H in an anisotropic trap: a two-sided bound from Temple's inequality, and the terms that raise the lower bound

An electron moves at distance r from a charge 1 fixed at the origin, and at distance ρ from the z axis. A harmonic trap centred on the origin has frequency 0.15 along z and 0.5 across. E is the ground-state energy. In atomic units
  H = −∇²/2 + V, with V = −1/r + ρ²/8 + 9z²/800.
The task is to bound E from both sides, without a basis set. Proved bounds are rounded outwards at each step, starting from unrounded values. The window and the final percentages come from the printed energies, and a number after “at most” is rounded up.

The configurations are 0 ≤ ρ ≤ r, and V = −1/r + 9r²/800 + 91ρ²/800. The lowest state is unique and has no nodes, so it is a function of r and ρ. With Δ = ∇²,
  |∇r|² = 1, |∇ρ|² = 1, ∇r·∇ρ = ρ/r, Δr = 2/r, Δρ = 1/ρ.

Let E₁ be the next level among states of this form, or the start of their continuum if there is none. On these states (H − E)(H − E₁) ≥ 0, as no level lies between. For a trial state with mean ⟨H⟩ < E₁ and variance σ² = ⟨H²⟩ − ⟨H⟩², that gives
  ⟨H⟩ − σ²/(E₁ − ⟨H⟩) ≤ E ≤ ⟨H⟩ (Temple's inequality).
E₁ may be replaced by a proved lower bound that is still above ⟨H⟩, but not by a variational estimate, which is too high. So first bound E₁ from below.

Share the kinetic energy between K = −κ∇²/2 − 1/r and L = −η²∇²/2 + ρ²/8 + 9z²/800, with κ + η² = 1.
Take K first. This is hydrogen-like, with levels −1/(2κn²), and among all states with this symmetry there is one with n = 1 below those with n = 2. So its two lowest levels are at least K₀ = −1/(2κ) and K₁ = −1/(8κ).
Now take L. This is an oscillator with frequencies 0.5η across the axis and 0.15η along it. So its two lowest levels are at least L₀ = 0.575η and L₁ = 0.875η.
By Weyl's inequality, E₁ is at least K₁ + L₀ and at least K₀ + L₁. Scan η from 0 to 0.95 in steps of 0.05. Some of the results, including the best, are:
  η | K₁ + L₀ | K₀ + L₁
  0 | −0.125 | −0.500
  0.3 | 0.035 | −0.287
  0.6 | 0.149 | −0.257
  0.9 | −0.141 | −1.845
  0.7 | 0.157 | −0.368
The best is η = 0.7, which proves E₁ ≥ 0.157.

So use E₁ ≥ 0.157. Now take ψ = P exp(−S). For any function g,
  H(g exp(−S)) = (Wg + ∇S·∇g − Δg/2) exp(−S), with W = V + ΔS/2 − |∇S|²/2.
The variance is the mean square of Hψ/ψ − ⟨H⟩, the deviation of the local energy. Each round shows how much of it lies in a few regions, but chooses its term by scanning a fixed list of 19 terms for P and 3 for S, with S limited to three terms in all. A constant in a denominator is tried at two values, and the better is used. Terms are ranked by the lower bound that they give. The best term, one of the next four, the one with the lowest ⟨H⟩ and a few drawn at random are shortlisted and optimized more thoroughly, and the best of them is kept. A large variational calculation, which is no part of the proof, is done first to set the regions and the constants, to measure gains and to judge when to stop.
The tables below are only computed. Those of the shortlists use unrounded values, and leave out near-ties with the best. For each state that is kept, P is optimized again after S is rounded, and ⟨H⟩ and σ² are enclosed by quadrature with rigorous error bounds.

Start with S = 1.14r and P = 1. The local energy is
  W = 0.14/r − 0.6498 + 0.01125r² + 0.11375ρ²,
so its mean and variance follow from those of its terms, which are shown rounded:
  term | mean | covariances with the terms so far
  1/r | 1.140 | 1.300
  r² | 2.308 | −1.316, 7.993
  ρ² | 1.539 | −0.877, 5.329, 4.737
Then ⟨H⟩ ≈ −0.2892 and σ² ≤ 0.0694. Temple's correction is at most 0.0694/0.446 ≤ 0.156, which proves −0.446 ≤ E ≤ −0.289.

Round 1. Of four regions, which may overlap, those with the most variance are:
  region | probability | share of σ² | mean deviation there
  r > 2 | 17% | 67% | 0.32
  ρ < 0.25 | 7% | 19% | 0.10
  ρ > 1.5 | 21% | 67% | 0.30
With S = αr, some shortlisted terms for P have these values of ∇S·∇g − Δg/2:
  g = ρ²: 2αρ²/r − 2
  g = ρ⁴/r³: −8ρ²/r³ + 9ρ⁴/r⁵ + αρ⁴/r⁴
  g = ρ²/r: −2/r + 2ρ²/r³ + αρ²/r²
  g = ρ⁶/r⁴: −18ρ⁴/r⁴ + 18ρ⁶/r⁶ + 2αρ⁶/r⁵
With all the parameters optimized again for each shortlisted term:
  term | its coefficient | ⟨H⟩ | σ² | lower bound
  ρ² in P | −0.043 | −0.31168 | 0.0229 | −0.3605
  ρ⁴/r³ in P | −0.030 | −0.29118 | 0.0662 | −0.439
  ρ²/r in P | −0.094 | −0.29416 | 0.0613 | −0.430
  ρ² in S | 0.12 | −0.31922 | 0.00463 | −0.3289
  ρ⁶/r⁴ in P | −0.042 | −0.30470 | 0.0346 | −0.3796
Keep ρ² in S. Rounded, S = r + 0.12ρ² and P = 1.
Then ⟨H⟩ ≈ −0.319399 and σ² ≤ 0.00457. Temple's correction is at most 0.00457/0.476 ≤ 0.00961, which proves −0.32901 ≤ E ≤ −0.31939.

Round 2. Of four regions, which may overlap, those with the most variance are:
  region | probability | share of σ² | mean deviation there
  r > 2 | 13% | 53% | 0.10
  ρ < 0.25 | 8% | 5% | 0.049
  ρ > 1.5 | 14% | 40% | 0.03
With S = αr + βρ², some shortlisted terms for P have these values of ∇S·∇g − Δg/2:
  g = r: −1/r + α + 2βρ²/r
  g = r²: −3 + 2αr + 4βρ²
With all the parameters optimized again for each shortlisted term:
  term | its coefficient | ⟨H⟩ | σ² | lower bound
  r in P | −0.19 | −0.322323 | 0.00147 | −0.32540
  r² in P | −0.037 | −0.322650 | 0.00103 | −0.32481
  r² − ρ² in S | 0.052 | −0.322636 | 0.00120 | −0.32513
  r² in S | 0.052 | −0.322636 | 0.00120 | −0.32513
Keep r² in P. Rounded, S = 0.99r + 0.084ρ² and P = 1 − 0.036r².
Then ⟨H⟩ ≈ −0.322647 and σ² ≤ 0.00105. Temple's correction is at most 0.00105/0.479 ≤ 0.00220, which proves −0.32485 ≤ E ≤ −0.32264.

Round 3. Of four regions, which may overlap, those with the most variance are:
  region | probability | share of σ² | mean deviation there
  r > 2 | 10% | 50% | 0.030
  ρ < 0.25 | 8% | 13% | 0.033
  ρ > 1.5 | 13% | 46% | 0.019
With S = αr + βρ², some shortlisted terms for P have these values of ∇S·∇g − Δg/2:
  g = ρ⁴/(2 + r)²: −8ρ²/(2 + r)² + 4αρ⁴/(r(2 + r)²) + 8βρ⁴/(2 + r)² + 10ρ⁴/(r(2 + r)³) − 2αρ⁴/(2 + r)³ − 4βρ⁶/(r(2 + r)³) − 3ρ⁴/(2 + r)⁴
  g = rρ²: −2r − 3ρ²/r + 3αρ² + 4βrρ² + 2βρ⁴/r
  g = 1/(1 + r²): 3/(1 + r²)² − 2αr/(1 + r²)² − 4βρ²/(1 + r²)² − 4r²/(1 + r²)³
  g = ρ²/r: −2/r + 2ρ²/r³ + αρ²/r² + 4βρ²/r − 2βρ⁴/r³
With all the parameters optimized again for each shortlisted term:
  term | its coefficient | ⟨H⟩ | σ² | lower bound
  ρ⁴/(2 + r)² in P | −0.028 | −0.322708 | 8.48×10⁻⁴ | −0.32448
  rρ² in P | −0.0028 | −0.322688 | 9.21×10⁻⁴ | −0.32461
  1/(1 + r²) in P | −0.042 | −0.322718 | 8.07×10⁻⁴ | −0.32440
  ρ²/r in P | 0.012 | −0.322742 | 8.30×10⁻⁴ | −0.32447
Keep 1/(1 + r²) in P, although ρ²/r in P gives a lower ⟨H⟩. Rounded, S = 1.005r + 0.084ρ² and P = 1 − 0.037r² − 0.04/(1 + r²).
Then ⟨H⟩ ≈ −0.322712 and σ² ≤ 8.14×10⁻⁴. Temple's correction is at most 8.14×10⁻⁴/0.479 ≤ 0.00170, which proves −0.32442 ≤ E ≤ −0.32271.

Round 4. Of four regions, which may overlap, those with the most variance are:
  region | probability | share of σ² | mean deviation there
  r > 2 | 10% | 52% | 0.015
  ρ < 0.25 | 8% | 11% | 0.023
  ρ > 1.5 | 13% | 45% | 0.008
With S = αr + βρ², some shortlisted terms for P have these values of ∇S·∇g − Δg/2:
  g = r³: −6r + 3αr² + 6βrρ²
With all the parameters optimized again for each shortlisted term:
  term | its coefficient | ⟨H⟩ | σ² | lower bound
  r³ in P | 0.0038 | −0.322701 | 7.29×10⁻⁴ | −0.32422
  ρ²/r in P | 0.012 | −0.322806 | 5.95×10⁻⁴ | −0.32405
  r² − ρ² in S | 0.12 | −0.322706 | 5.28×10⁻⁴ | −0.32381
Keep r² − ρ² in S, although ρ²/r in P gives a lower ⟨H⟩. Rounded, S = r + 0.194ρ² + 0.12(r² − ρ²) and P = 1 + 0.085r² − 0.02/(1 + r²).
Then ⟨H⟩ ≈ −0.322697 and σ² ≤ 5.34×10⁻⁴. Temple's correction is at most 5.34×10⁻⁴/0.479 ≤ 0.00112, which proves −0.32382 ≤ E ≤ −0.32269.

Round 5. Of four regions, which may overlap, those with the most variance are:
  region | probability | share of σ² | mean deviation there
  r > 2 | 10% | 67% | −0.012
  ρ < 0.25 | 8% | 10% | 0.015
  ρ > 1.5 | 13% | 26% | 0.007
With S = αr + βρ² + γ(r² − ρ²), some shortlisted terms for P have these values of ∇S·∇g − Δg/2:
  g = ρ²: −2 + 2αρ²/r + 4βρ²
  g = 1/(3 + r²): 3/(3 + r²)² − 2αr/(3 + r²)² − 4βρ²/(3 + r²)² − 4γr²/(3 + r²)² + 4γρ²/(3 + r²)² − 4r²/(3 + r²)³
  g = rρ²: −2r − 3ρ²/r + 3αρ² + 4βrρ² + 2βρ⁴/r + 2γrρ² − 2γρ⁴/r
  g = ρ⁴/r³: −8ρ²/r³ + 9ρ⁴/r⁵ + αρ⁴/r⁴ + 8βρ⁴/r³ − 6βρ⁶/r⁵ − 6γρ⁴/r³ + 6γρ⁶/r⁵
With all the parameters optimized again for each shortlisted term:
  term | its coefficient | ⟨H⟩ | σ² | lower bound
  ρ² in P | 0.080 | −0.3230250 | 8.43×10⁻⁵ | −0.323201
  1/(3 + r²) in P | no gain (meaning under about 1% of what is left to gain)
  rρ² in P | −0.017 | −0.3230198 | 6.92×10⁻⁵ | −0.323164
  ρ⁴/r³ in P | 0.0046 | −0.3227807 | 4.33×10⁻⁴ | −0.323682
Keep rρ² in P, although ρ² in P gives a lower ⟨H⟩. Rounded, S = r + 0.14ρ² + 0.088(r² − ρ²) and P = 1 + 0.055r² − 0.005/(1 + r²) − 0.017rρ².
Then ⟨H⟩ ≈ −0.3230126 and σ² ≤ 7.35×10⁻⁵. Temple's correction is at most 7.35×10⁻⁵/0.480 ≤ 1.54×10⁻⁴, which proves −0.323167 ≤ E ≤ −0.323012.

Round 6. Of four regions, which may overlap, those with the most variance are:
  region | probability | share of σ² | mean deviation there
  r > 2 | 10% | 77% | −0.006
  ρ < 0.25 | 8% | 9% | 0.0059
  ρ > 1.5 | 13% | 27% | 0.001
With S = αr + βρ² + γ(r² − ρ²), some shortlisted terms for P have these values of ∇S·∇g − Δg/2:
  g = ρ⁴/r²: −8ρ²/r² + 7ρ⁴/r⁴ + 2αρ⁴/r³ + 8βρ⁴/r² − 4βρ⁶/r⁴ − 4γρ⁴/r² + 4γρ⁶/r⁴
  g = 1/(2 + r): 1/(r(2 + r)²) − α/(2 + r)² − 2βρ²/(r(2 + r)²) − 2γr/(2 + r)² + 2γρ²/(r(2 + r)²) − 1/(2 + r)³
With all the parameters optimized again for each shortlisted term:
  term | its coefficient | ⟨H⟩ | σ² | lower bound
  ρ⁴/r³ in P | 0.0015 | −0.32302765 | 5.92×10⁻⁵ | −0.3231510
  ρ²/(r(2 + r)) in P | 0.0064 | −0.32303014 | 5.53×10⁻⁵ | −0.3231454
  ρ² in P | 0.058 | −0.32306082 | 8.25×10⁻⁶ | −0.3230780
  ρ⁴/r² in P | 0.0032 | −0.32302855 | 5.94×10⁻⁵ | −0.3231523
  1/(2 + r) in P | −0.37 | −0.32302518 | 5.85×10⁻⁵ | −0.3231470
Keep ρ² in P. Rounded, S = r + 0.164ρ² + 0.06(r² − ρ²) and P = 1 + 0.025r² − 0.005/(1 + r²) − 0.016rρ² + 0.0556ρ².
Then ⟨H⟩ ≈ −0.32306045 and σ² ≤ 8.56×10⁻⁶. Temple's correction is at most 8.56×10⁻⁶/0.480 ≤ 1.79×10⁻⁵, which proves −0.3230784 ≤ E ≤ −0.3230604.

Round 7. Of four regions, which may overlap, those with the most variance are:
  region | probability | share of σ² | mean deviation there
  r > 2 | 10% | 51% | −0.0008
  ρ < 0.25 | 8% | 13% | 0.0018
  ρ > 1.5 | 13% | 28% | 0.0014
With S = αr + βρ² + γ(r² − ρ²), some shortlisted terms for P have these values of ∇S·∇g − Δg/2:
  g = rρ⁴: −8rρ² − 5ρ⁴/r + 5αρ⁴ + 8βrρ⁴ + 2βρ⁶/r + 2γrρ⁴ − 2γρ⁶/r
  g = ρ⁴/r: −8ρ²/r + 4ρ⁴/r³ + 3αρ⁴/r² + 8βρ⁴/r − 2βρ⁶/r³ − 2γρ⁴/r + 2γρ⁶/r³
  g = r: −1/r + α + 2βρ²/r + 2γr − 2γρ²/r
  g = r³: −6r + 3αr² + 6βrρ² + 6γr³ − 6γrρ²
With all the parameters optimized again for each shortlisted term:
  term | its coefficient | ⟨H⟩ | σ² | lower bound
  rρ⁴ in P | 0.00025 | −0.323063483 | 1.18×10⁻⁶ | −0.32306595
  ρ⁴/r in P | 0.0026 | −0.323063015 | 4.11×10⁻⁶ | −0.32307157
  r in P | 0.10 | −0.323062578 | 3.21×10⁻⁶ | −0.32306927
  1/(2 + r) in P | −0.23 | −0.323062271 | 3.43×10⁻⁶ | −0.32306941
  ρ²/(r(2 + r)) in P | 0.0028 | −0.323061414 | 6.38×10⁻⁶ | −0.3230747
  r³ in P | 0.0039 | −0.323062107 | 3.92×10⁻⁶ | −0.32307028
Keep rρ⁴ in P. Rounded, S = 0.9997r + 0.14ρ² + 0.056(r² − ρ²) and P = 1 + 0.0221r² − 0.002/(1 + r²) − 0.0209rρ² + 0.03943ρ² + 0.000243rρ⁴.
Then ⟨H⟩ ≈ −0.323063422 and σ² ≤ 1.24×10⁻⁶. Temple's correction is at most 1.24×10⁻⁶/0.480 ≤ 2.59×10⁻⁶, which proves −0.32306602 ≤ E ≤ −0.32306342.
The last table's best bound is within the search's tolerance of the large calculation's E, so stop here.

The window is 2.6×10⁻⁶ wide. The large variational calculation gives E ≈ −0.32306394 and E₁ ≤ 0.505 (computed). So 80% of the window lies below E, and a better bound on E₁ could cut Temple's correction by at most 43%.